A renormalized lower bound for the spin-½ XX chain

Each site n ∈ ℤ has a spin Sₙ of length ½ (ħ = 1), and

H = Σₙ [−(SˣₙSˣₙ₊₁ + SʸₙSʸₙ₊₁)].

Bound the ground-state energy per site, e, by consistent marginals that a matrix-product tensor compresses.

Bounds are rounded outwards (lower ones down, upper ones up). Gaps come from the printed numbers.

Take the matrix-product state with A(↑) = [[4, −2], [2, 1]] and A(↓) = [[−4, −2], [2, −1]]. On the entries 11, 12, 22 of a symmetric M, its transfer map M → ΣAMAᵀ is [[32, 0, 8], [0, 0, 0], [8, 0, 2]], with leading eigenvalue 34. Contracting with the fixed point [[0.800, 0], [0, 0.200]] (shown rounded) on both sides gives ⟨SˣₙSˣₙ₊₁ + SʸₙSʸₙ₊₁⟩ = 0.31228, so e ≤ −0.3122. Bond dimension χ = 48 gives e ≤ −0.3183. The best product state found has −0.2500, which puts the correlation energy at about 0.0683. Gaps to −0.3183, in brackets below, are fractions of that.

Minimizing the energy over density matrices of a window whose left and right marginals agree gives e ≥ −0.50001 on 2 sites (266%), −0.354 on 3 (52%), −0.354 on 4 (52%), −0.334 on 5 (23%), −0.334 on 6 (23%), −0.3267 on 7 (12%) and −0.3267 on 8 (12%), the last in 2 s.

Beyond six sites, keep only ω = (1⊗W⊗1)ρ(1⊗W⊗1)ᵀ, of side 4χ², where W sends the inner spins to the product of their matrices: ↑↑ → [[12, −10], [10, −3]], ↑↓ → [[−20, −6], [−6, −5]], ↓↑ → [[−20, 6], [6, −5]], ↓↓ → [[12, 10], [−10, −3]], and so on. If R and L multiply in one more spin's matrix on the right and on the left, the next length's ω′ ⪰ 0 has tr_right ω′ = (1⊗R)ω(1⊗R)ᵀ and tr_left ω′ = (L⊗1)ω(L⊗1)ᵀ. The state is also averaged over rotations about z and the rotation by π about x, which the six-site ρ must respect. The true state meets all these conditions whatever the tensor, so each entry below is a lower bound on e. A column ends when it stalls, closes the gap or reaches a preset length.

sites | side of ρ | the tensor above | a χ = 3 tensor with energy −0.3163 | a χ = 4 tensor with energy −0.3174
8 | 256 | −0.3267 (12%), 0.2 s | −0.3267 (12%), 0.5 s | −0.3267 (12%), 3 s
12 | 4096 | −0.3232 (7.2%), 0.4 s | −0.3221 (5.6%), 2 s | −0.3220 (5.4%), 14 s
16 | 65536 | −0.3227 (6.4%), 0.5 s | −0.3207 (3.5%), 2 s | −0.32041 (3.1%), 26 s
24 | 2²⁴ | −0.3226 (6.3%), 0.9 s | −0.3200 (2.5%), 5 s | −0.3194 (1.6%), 50 s
32 | 2³² | −0.3226 (6.3%), 1 s | −0.3199 (2.3%), 7 s | not run

Compression leaves a gap of 0.0011 at best in this table, 7.6 times smaller than the 0.0084 of eight full sites. A random χ = 2 tensor gives −0.3241 (8.5%) on 12 sites. Altogether −0.3194 ≤ e ≤ −0.3183. The lower bound comes from the table's entry for 24 sites and χ = 4, and the upper from the state with χ = 48, by separate certificates that are not printed.

uncertified mean | optimum on 24 sites, χ = 4 | a trial state of large χ
SˣₙSˣₙ₊₁ + SʸₙSʸₙ₊₁ | 0.3194 | 0.3183